Four estimates tested against bounds for Rydberg atoms with blockade on the Petersen graph

The bonds ⟨ij⟩ are 1–2, 1–5, 1–6, 2–3, 2–7, 3–4, 3–8, 4–5, 4–9, 5–10, 6–8, 6–9, 7–9, 7–10, 8–10. Each atom is 0 or 1 (excited, at energy δ), and bonded atoms are never both excited. Each allowed flip has amplitude −g. On which side of the lowest eigenvalue E₀ do the usual estimates from three moments of a state φ fall?
  (a) g = 1; δ = −2; φ is built from a configuration of lowest energy
  (b) g = 1; δ = 2; φ is built from a configuration of lowest energy
  (c) g = 3; δ = −4; φ is built from a configuration of lowest energy

Bounds are rounded outwards (lower ones down, upper ones up), while estimates and Ritz values are rounded to the nearest. Percentages come from the rounded numbers as printed.

(a) No off-diagonal element is positive, so by Perron–Frobenius some ground state is nonnegative and has every symmetry. Up to the site permutations (1 2 3 4 9 6)(5 7 8), (1 3)(4 6)(5 8) and (1 10)(2 8)(6 7), the amplitudes (with their weights) are ψ₁ on 0000000000 (1), ψ₂ on 1000000000 (10), ψ₃ on 1010000000 (30), ψ₄ on 1010001000 (10), ψ₅ on 1010000010 (20), ψ₆ on 1010000011 (5). The weight w counts the configurations that share an amplitude. H is symmetric for the squared norm Σ wψ², and ⟨H⟩ = Σ wψ(Hψ)/Σ wψ². On the amplitudes, H acts as
  (Hψ)₁ = −10ψ₂
  (Hψ)₂ = −ψ₁ − 2ψ₂ − 6ψ₃
  (Hψ)₃ = −2ψ₂ − 4ψ₃ − ψ₄ − 2ψ₅
  (Hψ)₄ = −3ψ₃ − 6ψ₄
  (Hψ)₅ = −3ψ₃ − 6ψ₅ − ψ₆
  (Hψ)₆ = −4ψ₅ − 8ψ₆

φ = (0, 0, 0, 0, 0, 1) has Hφ = (0, 0, 0, 0, −1, −8) and H²φ = (0, 0, 2, 0, 14, 68). Its means of H, H² and H³ are −40/5, 340/5, −3000/5, so its energy is η = −8, with variance σ² = 4 and third central moment κ = 8. In the span of φ and Hφ, the Ritz values are η + y ± √(y² + σ²) with y = κ/(2σ²), here −7 ± √(1 + 4) ≈ −9.236, −4.764, and φ's squared overlap with the lower state is p = [1 + y/√(y² + σ²)]/2 ≈ 0.724.

For any positive ψ, the lowest level is a weighted average of the entry-by-entry ratios Hψ/ψ, as the overlap of ψ with that nonnegative ground state shows. So the least ratio is a lower bound (Barta), while ⟨H⟩ is an upper bound. ψ = (14, 13, 14, 11, 23, 48) gives Hψ = (−130, −124, −139, −108, −228, −476), with ratios of about −9.29, −9.54, −9.93, −9.82, −9.91, −9.92. The least gives E₀ ≥ −139/14 ≥ −9.9286, and ⟨H⟩ = (−1820 − 16120 − 58380 − 11880 − 104880 − 114240)/(196 + 1690 + 5880 + 1210 + 10580 + 11520) ≤ −9.8893.

Hence −9.9286 ≤ E₀ ≤ −9.8893, a gap of 2.1% of the trial energy's depth below the best unsymmetrized configuration (at −8). Numerically (uncertified) E₀ ≈ −9.8916, so the lower bound has 94% of the slack.

Set against that enclosure, the estimates from φ (with the Ritz values and p unrounded) are
  Weinstein, η − σ: −10.000, below E₀
  Temple, η − σ²/(β − η) with the upper Ritz value for β: −9.236, above E₀
  Davidson, which multiplies the lower Ritz value's gain on η by 2 − p: −9.578, above E₀
  connected moments, η − σ⁴/κ: −10.000, below E₀
Temple's formula has returned the lower Ritz value, an upper bound: it needs a β that is at most the second level.

(b) Now
  (Hψ)₁ = −10ψ₂
  (Hψ)₂ = −ψ₁ + 2ψ₂ − 6ψ₃
  (Hψ)₃ = −2ψ₂ + 4ψ₃ − ψ₄ − 2ψ₅
  (Hψ)₄ = −3ψ₃ + 6ψ₄
  (Hψ)₅ = −3ψ₃ + 6ψ₅ − ψ₆
  (Hψ)₆ = −4ψ₅ + 8ψ₆

φ = (1, 0, 0, 0, 0, 0) has Hφ = (0, −1, 0, 0, 0, 0) and H²φ = (10, −2, 2, 0, 0, 0). Its means of H, H² and H³ are 0, 10, 20, so η = 0, with σ² = 10 and κ = 20. The Ritz values are 1 ± √(1 + 10) ≈ −2.317, 4.317, and p ≈ 0.651.

ψ = (47, 15, 5, 2, 2, 1) gives Hψ = (−150, −47, −16, −3, −4, 0), with ratios of about −3.19, −3.13, −3.2, −1.5, −2, 0. The least gives E₀ ≥ −16/5 = −3.2, and ⟨H⟩ = (−7050 − 7050 − 2400 − 60 − 160)/(2209 + 2250 + 750 + 40 + 80 + 5) = −8360/2667 ≤ −3.1346.

Hence −3.2 ≤ E₀ ≤ −3.1346, a gap of 2.1% of the trial energy's depth below the best unsymmetrized configuration (at 0). Numerically E₀ ≈ −3.1412, so the lower bound has 90% of the slack.

Set against that enclosure, the estimates from φ (with the Ritz values and p unrounded) are
  Weinstein: −3.162, undecided
  Temple: −2.317, above E₀
  Davidson: −3.126, above E₀
  connected moments: −5.000, below E₀

(c) Now
  (Hψ)₁ = −30ψ₂
  (Hψ)₂ = −3ψ₁ − 4ψ₂ − 18ψ₃
  (Hψ)₃ = −6ψ₂ − 8ψ₃ − 3ψ₄ − 6ψ₅
  (Hψ)₄ = −9ψ₃ − 12ψ₄
  (Hψ)₅ = −9ψ₃ − 12ψ₅ − 3ψ₆
  (Hψ)₆ = −12ψ₅ − 16ψ₆

φ = (0, 0, 0, 0, 0, 1) has Hφ = (0, 0, 0, 0, −3, −16) and H²φ = (0, 0, 18, 0, 84, 292). Its means of H, H² and H³ are −80/5, 1460/5, −28400/5, so η = −16, with σ² = 36 and κ = 144. The Ritz values are −14 ± √(4 + 36) ≈ −20.325, −7.675, and p ≈ 0.658.

ψ = (39, 31, 28, 21, 33, 49) gives Hψ = (−930, −745, −671, −504, −795, −1180), with ratios of about −23.85, −24.03, −23.96, −24, −24.09, −24.08. The least gives E₀ ≥ −265/11 ≥ −24.0910, and ⟨H⟩ = (−36270 − 230950 − 563640 − 105840 − 524700 − 289100)/(1521 + 9610 + 23520 + 4410 + 21780 + 12005) ≤ −24.0301.

Hence −24.0910 ≤ E₀ ≤ −24.0301, a gap of 0.76% of the trial energy's depth below the best unsymmetrized configuration (at −16). Numerically E₀ ≈ −24.0306, so the lower bound has over 99% of the slack.

Set against that enclosure, the estimates from φ (with the Ritz values and p unrounded) are
  Weinstein: −22.000, above E₀
  Temple: −20.325, above E₀
  Davidson: −21.803, above E₀
  connected moments: −25.000, below E₀
Weinstein's interval η ± σ always holds some level, but here not the lowest.